Quantum Max Cut on a graph with 11 vertices and 16 edges

On 11 qubits, hᵢⱼ = (1 − SWAPᵢⱼ)/2 projects on a singlet. Bound the top eigenvalue λ of Σ hᵢⱼ over the 16 edges 1–2, 1–4, 2–3, 2–6, 3–4, 3–6, 4–5, 5–6, 6–7, 7–8, 8–9, 8–10, 8–11, 9–10, 9–11, 10–11.

Bounds are rounded outwards (lower ones down, upper ones up). Percentages come from the printed bounds, and the share of λ that the matching achieves is rounded down.

Any state's score bounds λ from below. A maximum cut, {1,3,5,7,10,11} | {2,4,6,8,9}, misses 2–6, 8–9, 10–11, and scores 13/2 as a product state. Singlets on the matching 2–3, 4–5, 6–7, 8–11, 9–10 leave 1/4 on the other edges, and score 5 + 11/4 = 7.75.

From above, a star of d edges has Σh ≤ (d+1)/2, so the positive parts of 2⟨h⟩ − 1 form a fractional matching. Its dual, yᵢ + yⱼ ≥ 1 with y = 1 on {2,4,6} and 1/2 on {7…11} (0 elsewhere), gives λ ≤ (16 + 5.5)/2 = 10.75.

Squares of Hermitian operators are nonnegative, and expand by h² = h and {hᵢⱼ, hᵢₖ} = (hᵢⱼ + hᵢₖ − hⱼₖ)/2.
  (4 − 3h₁,₂ − 2h₂,₃ − h₂,₆)² = 16 − 10.5h₁,₂ − 8h₂,₃ − 4.5h₂,₆ − 3h₁,₃ − 1.5h₁,₆ − h₃,₆, weight 27
  (2 − (h₁,₄ + h₃,₄ + h₄,₅))² = 4 − 2(h₁,₄ + h₃,₄ + h₄,₅) − 0.5(h₁,₃ + h₁,₅ + h₃,₅), weight 144
  (6 − h₂,₆ − 2h₃,₆ − 3(h₅,₆ + h₆,₇))² = 36 − 7h₂,₆ − 13h₃,₆ − 18(h₅,₆ + h₆,₇) − h₂,₃ − 1.5(h₂,₅ + h₂,₇) − 3(h₃,₅ + h₃,₇) − 4.5h₅,₇, weight 16
  (9 − 4(h₇,₈ + h₈,₉ + h₈,₁₀ + h₈,₁₁))² = 81 − 32(h₇,₈ + h₈,₉ + h₈,₁₀ + h₈,₁₁) − 8(h₇,₉ + h₇,₁₀ + h₇,₁₁ + h₉,₁₀ + h₉,₁₁ + h₁₀,₁₁), weight 9
  (3 − 2(h₂,₃ + h₂,₆ + h₃,₆))² = 9 − 6(h₂,₃ + h₂,₆ + h₃,₆), weight 9
  (3 − 2(h₉,₁₀ + h₉,₁₁ + h₁₀,₁₁))² = 9 − 6(h₉,₁₀ + h₉,₁₁ + h₁₀,₁₁), weight 36
The weighted sum is ≥ 0, with constant 27×16 + 144×4 + 16×36 + 9×81 + 9×9 + 36×9 = 2718. Dropping non-edges, each coefficient of −h should reach 288:
  1–2: 27×10.5 = 283.5, short by 4.5
  1–4: 144×2 = 288
  2–3: 27×8 + 16×1 + 9×6 = 286, short by 2
  2–6: 27×4.5 + 16×7 + 9×6 = 287.5, short by 0.5
  3–4: 144×2 = 288
  3–6: 27×1 + 16×13 + 9×6 = 289
  4–5: 144×2 = 288
  5–6: 16×18 = 288
  6–7: 16×18 = 288
  7–8: 9×32 = 288
  8–9, 8–10, 8–11: 9×32 = 288
  9–10, 9–11, 10–11: 9×8 + 36×6 = 288
Since h ≤ 1, λ ≤ (2718 + 7)/288 < 9.4619.

Diagonalization certifies 8.92509 ≤ λ ≤ 8.92510. Measured from the lower end, the stars are 20% off and these squares 6.0%. At level k of a hierarchy, a semidefinite program finds the best sum of squares of degree-k polynomials in Paulis or swaps:
  Pauli level 1 (37 moments): λ ≤ 11.5880, 30% off
  swap level 1 (479 moments, 0.2 s): λ ≤ 9.0035, 0.88% off
  Pauli level 2 (479 moments, 0.4 s): λ ≤ 8.9347, 0.11% off
  swap level 1 plus products of two edges (1256 moments, 3 s): λ ≤ 8.92511, <0.001% off

Uncertified ⟨h⟩ at swap level 1 (in brackets, one of several top eigenstates, symmetrized), for one edge of each symmetry class: 0.84 (0.84) on 1–2, 0.58 (0.60) on 1–4, 0.61 (0.62) on 2–3, 0.25 (0.20) on 2–6, 0.71 (0.71) on 3–4, 0.50 (0.52) on 3–6, 0.64 (0.61) on 4–5, 0.70 (0.73) on 5–6, 0.69 (0.63) on 6–7, 0.68 (0.63) on 7–8, 0.44 (0.44) on 8–9, 0.50 (0.50) on 9–10. The relaxation puts 4.012 on the 10 pairs within {7…11}, where a total spin ≥ 1/2 allows (5 − 1)(5 + 3)/8 = 4. That constraint alone gives 8.9981, closing 7% of the gap.

Total spin 11/2 scores 0. For each lower total spin S, the top eigenvalue, and its bound from swap level 1 with ⟨hS²⟩ = S(S+1)⟨h⟩ imposed:
  S = 9/2, irrep [10,1], dimension 11 − 1 = 10: 2.746; bound 2.789
  S = 7/2, irrep [9,2], dimension 55 − 11 = 44: 5.182; bound 5.318
  S = 5/2, irrep [8,3], dimension 165 − 55 = 110: 7.076; bound 7.223
  S = 3/2, irrep [7,4], dimension 330 − 165 = 165: 8.050; bound 8.416
  S = 1/2, irrep [6,5], dimension 462 − 330 = 132: 8.925; bound 8.998
Only S = 1/2 has a bound reaching λ.

By the printed squares alone, the matching achieves 7.75/9.4619 ≥ 81.9% of λ.